Electron capture from hydrogen (n = 4) into C⁵⁺ (n = 17)

An electron in ℝ³ has H = −½Δ − 6/r_A − 1/r_B in atomic units, with A and B fixed R apart. In ξ = (r_A+r_B)/R and η = (r_B−r_A)/R, the level 17tπ of CH⁶⁺ has axial angular momentum m = 1, 2 nodes in ξ and 13 nodes in η, and 18uπ has one more in η (the names are those of the united atom). How close do their energies E come for 100 ≤ R ≤ 150?

Bounds are rounded outwards (lower ones down, upper ones up). Percentages and the tables' bounds on the gap come from the printed numbers.

A's n = 17 parabolic state with n₁ = 2, n₂ = 13 has E ≈ −0.06228 − 1/R − 187/(4R²) − 1758/R³, and B's n = 4 state with n₂ = 0 has E ≈ −1/32 − 6/R + 72/R² − 432/R³. To order 1/R these uncertified curves meet at 5/(287/9248) = 161, and with all their terms at 129. Their combinations have 13 + 0 = 13 or 14 nodes in η.

With E = −2p²/R², 2r_Ar_B(H−E) is the sum of X = −∂(ξ²−1)∂ + 1/(ξ²−1) + p²(ξ²−1) − 7Rξ on ξ > 1 and Y = −∂(1−η²)∂ + 1/(1−η²) + p²(1−η²) − 5Rη on |η| < 1. Both levels use X's third eigenvalue α, with Y's 14th or 15th β. Those never coincide, so 17tπ and 18uπ can't cross. As α + β grows with p and vanishes at a level, the level is above a trial energy exactly when α + β > 0 there. On Laguerre and Legendre series, X and Y are diagonal plus a sum of squares. Dropping the squares beyond a cut gives exact floors under α and β, and zeroing the coefficients beyond it gives ceilings.
At R = 129.16 and p = 24.8385, 17tπ has α ≤ −710.369 and β ≤ 710.351, so α + β ≤ −0.018, and 18uπ has α ≥ −710.37 and β ≥ 710.39, so α + β ≥ 0.02. In Y, 617.0(1−η²) − 645.8η crests at η = −0.52 with the value 786.0, 75.6 above 17tπ's β ≈ 710.4, so the electron has to tunnel from B to A.

At 129.16, cuts at N Laguerre and L Legendre terms give:
N | L | 17tπ | 18uπ | apart by at least | time
5 | 32 | [−0.102, −0.073] | [−0.091, −0.070] | overlap | 30 ms
6 | 35 | [−0.0823, −0.0739] | [−0.0753, −0.0728] | overlap | 30 ms
6 | 38 | [−0.07457, −0.07394] | [−0.07421, −0.07381] | overlap | 40 ms
7 | 41 | [−0.073987, −0.073965] | [−0.073971, −0.073956] | overlap | 40 ms
8 | 45 | [−0.07396791, −0.07396773] | [−0.07396051, −0.07396032] | 0.00000722 | 40 ms
10 | 49 | [−0.07396776, −0.07396775] | [−0.07396035, −0.07396034] | 0.0000074 | 40 ms

From 100 to 150 the two trade places. The last column has each one's probability (uncertified) of being on B's side of the crest in Y's potential.
R | 17tπ | 18uπ | gap ≤ | on B
100 | [−0.0855, −0.0854] | [−0.0804, −0.0803] | 0.0052 | 0.97, 0.13
129.1 | [−0.073984, −0.073983] | [−0.073972, −0.073971] | 1.3×10⁻⁵ | 0.90, 0.10
129.13 | [−0.0739752, −0.0739751] | [−0.0739663, −0.0739662] | 9.0×10⁻⁶ | 0.77, 0.23
129.16 | [−0.073967759, −0.073967758] | [−0.073960348, −0.073960347] | 7.42×10⁻⁶ | 0.48, 0.52
129.18 | [−0.0739638, −0.0739637] | [−0.0739555, −0.0739554] | 8.4×10⁻⁶ | 0.27, 0.73
129.25 | [−0.073953, −0.073952] | [−0.073936, −0.073935] | 1.8×10⁻⁵ | 0.05, 0.95
150 | [−0.0717, −0.0716] | [−0.0684, −0.0683] | 0.0034 | <0.01, >0.99

A table says nothing between its rows, but the product RE falls as R grows, by the virial theorem. So on a stretch [x, y] the gap is at least (y × 18uπ's floor at y − x × 17tπ's ceiling at x)/y. For instance,
on [143.3, 150], (143.3×0.0723 − 150×0.0684)/150 ≥ 0.000670;
on [138.8, 143.3], (138.8×0.0727 − 143.3×0.0701)/143.3 ≥ 0.000317;
on [135.8, 138.8], (135.8×0.0731 − 138.8×0.0712)/138.8 ≥ 0.000320;
on [129.1642, 129.1699], (129.1642×0.0739668 − 129.1699×0.0739581)/129.1699 ≥ 5.43×10⁻⁶;
on [129.1588, 129.1642], (129.1588×0.073968 − 129.1642×0.0739594)/129.1642 ≥ 5.50×10⁻⁶;
on [129.1534, 129.1588], (129.1534×0.0739692 − 129.1588×0.0739607)/129.1588 ≥ 5.40×10⁻⁶;
on [103.6, 111.6], (103.6×0.0836 − 111.6×0.0771)/111.6 ≥ 0.000507;
on [100, 103.6], (100×0.0854 − 103.6×0.0792)/103.6 ≥ 0.00323.
48 stretches prove a gap of at least 5.00×10⁻⁶, 70 stretches (3.8 s) prove 6.80×10⁻⁶, and 127 stretches (8.0 s) prove 7.30×10⁻⁶. So the least gap is in [7.30×10⁻⁶, 7.42×10⁻⁶], which fixes it to 1.6%; its top end is 0.024% of hydrogen's n = 4 binding energy.

The slopes of the two series differ by 5/R² − 238/R³ − 3978/R⁴ = 0.000175 at R = 129. With that, Landau–Zener theory (no bound) gives even odds of capture in one passage at the radial speed π(7.42×10⁻⁶)²/(2 ln 2 × 0.000175) = 7.1×10⁻⁷.